Replacing the long-range repulsion in an acyclic C₁₂H₁₄ non-Kekulé diradical by a short-range lower bound

The molecule is C₁₂H₁₄, with the SMILES [CH2]C(=C)C=CC([CH2])=CC(=C)C=C. Its 12 carbons, numbered in that order, have one π orbital each, and the 11 bonds are 1–2–3, 4–5–6–7, 8–9–10, 11–12, 2–4, 6–8 and 9–11. The Hamiltonian is H = −t Σ hᵢⱼ + U Σ nᵢ↑nᵢ↓ + Σ Vᵢⱼ(nᵢ − 1)(nⱼ − 1), where hᵢⱼ = Σσ (c†ᵢσ cⱼσ + h.c.) hops along a bond. Here t = 2.4 eV and U = 11.26 eV. The geometry is idealized as flat, with bonds of 1.4 Å and 120° angles; 1–2–4–5, 2–4–5–6, 4–5–6–8, 5–6–8–9, 6–8–9–11 and 8–9–11–12 are trans. The last sum has each pair of atoms once. At r Å apart, Vᵢⱼ is Ohno's form U/√(1 + (Ur/14.4)²) rounded to 0.01 eV, which at the shortest distances gives 7.59 eV at 1.40 Å, 5.25 eV at 2.425 Å and 4.68 eV at 2.80 Å.

E₀ is the lowest energy of this finite Pariser–Parr–Pople model with 12 π electrons. How much of the repulsion can a short-range model keep, while staying below it as an operator?

Bounds are rounded outwards (lower ones down, upper ones up), and the uniform repulsion W is rounded down. Errors come from the printed numbers.

Up to one-body terms the repulsion is ½Σᵢⱼ Vᵢⱼnᵢnⱼ, with Vᵢᵢ = U. Some of its rows are:
atom 1: 11.26, 7.59, 5.25, 5.25, 3.67, 2.87, 2.77, 2.31, 1.95, 1.92, 1.67, 1.47
atom 2: 7.59, 11.26, 7.59, 7.59, 5.25, 3.67, 3.28, 2.87, 2.31, 2.20, 1.95, 1.67
atom 3: 5.25, 7.59, 11.26, 5.25, 4.68, 3.28, 2.77, 2.77, 2.20, 2.02, 1.92, 1.63
atom 4: 5.25, 7.59, 5.25, 11.26, 7.59, 5.25, 4.68, 3.67, 2.87, 2.77, 2.31, 1.95
atom 5: 3.67, 5.25, 4.68, 7.59, 11.26, 7.59, 5.25, 5.25, 3.67, 3.28, 2.87, 2.31
atom 6: 2.87, 3.67, 3.28, 5.25, 7.59, 11.26, 7.59, 7.59, 5.25, 4.68, 3.67, 2.87

Put xᵢ = nᵢ − 1, so that Σxᵢ = 0; all eigenvalues below are on such neutral vectors. If V − W is positive semidefinite on them, dropping ½x·(V − W)x can only lower the energy. This is Onsager's argument, and it leaves the repulsion W and a one-body potential. The simpler model's ground state, tried in the full H, also gives an upper bound. A uniform on-site W can be as large as V's least eigenvalue, 1.903 eV, whose charge pattern is (0.09, −0.30, 0.16, 0.31, −0.36, 0.53, −0.22, −0.36, 0.37, −0.12, −0.16, 0.08). With W = 1.9 eV, the dropped term's mean in H's numerical ground state is spread over V's eigenvectors as follows.

eigenvalue v | ⟨x²⟩ along it | ½(v − 1.9)⟨x²⟩
1.903 | 0.6795 | 0.001
2.081 | 0.6473 | 0.059
2.391 | 0.5537 | 0.136
3.398 | 0.5201 | 0.390
4.025 | 0.4882 | 0.519
5.764 | 0.2036 | 0.393
5.953 | 0.2448 | 0.496
6.833 | 0.2868 | 0.707
7.883 | 0.1337 | 0.400
13.967 | 0.0737 | 0.445
23.742 | 0.0278 | 0.304

A small semidefinite program then chooses, for each of three ranges, a W that is positive semidefinite on neutral vectors and makes that mean nearly least, and V − W ⪰ 0 is checked exactly after rounding. The longest-ranged W is not shown. The table has each entry where some W isn't 0.

atom or pair | V | W on-site | W up to one bond
1 | 11.26 | 6.15 | 4.47
2 | 11.26 | 0.15 | 4.49
3 | 11.26 | 5.05 | 6.40
4 | 11.26 | 2.54 | 3.90
5 | 11.26 | 2.06 | 3.11
6 | 11.26 | 0.58 | 4.19
7 | 11.26 | 3.59 | 4.95
8 | 11.26 | 3.46 | 3.25
9 | 11.26 | 0.71 | 3.91
10 | 11.26 | 3.61 | 4.85
11 | 11.26 | 2.00 | 4.79
12 | 11.26 | 3.93 | 6.28
1–2 | 7.59 | 0 | 1.24
2–3 | 7.59 | 0 | 1.90
2–4 | 7.59 | 0 | 1.31
4–5 | 7.59 | 0 | 0.59
5–6 | 7.59 | 0 | 1.10
6–7 | 7.59 | 0 | 1.58
6–8 | 7.59 | 0 | 1.01
8–9 | 7.59 | 0 | 0.93
9–10 | 7.59 | 0 | 1.43
9–11 | 7.59 | 0 | 1.19
11–12 | 7.59 | 0 | 2.20

Each interacting model's energy is certified by Barta's inequality in Lieb's cone of spin-reflection-positive states, in about 16 s. The best determinant found, which breaks spin symmetry with |n↑ − n↓| up to 0.71, gives −21.592 eV, which is 1.422 eV above the last row's upper bound. Errors are measured from that bound, as shares of this correlation energy.

W | largest eigenvalue of V − W | dropped term's mean in H's state | Σ⟨nᵢ↑nᵢ↓⟩ in the simpler model | E₀ ≥ | E₀ ≤ | lower bound's error
none (Hartree) | 23.74 | 7.515 | degenerate | −32.494 | – | 667%
uniform on-site | 21.84 | 3.850 | 2.37 | −27.590 | −22.080 | 322%
on-site | 21.11 | 2.743 | 2.17 | −26.194 | −22.458 | 224%
up to one bond | 16.63 | 1.387 | 2.07 | −24.545 | −22.840 | 108%
up to two bonds | 10.35 | 0.644 | 1.99 | −23.697 | −22.970 | 48%
all of V | 0.00 | 0.000 | 1.93 | −23.015 | −23.014 | –

Cutting V off in the fluctuations x, while keeping the one-body potential, isn't safe. Taking U alone or U and the bonds' Vᵢⱼ as W leaves least eigenvalues of −9.36 and −11.41 eV in V − W, and gives energies of about −13.265 and −26.186 eV, the first of which is above E₀.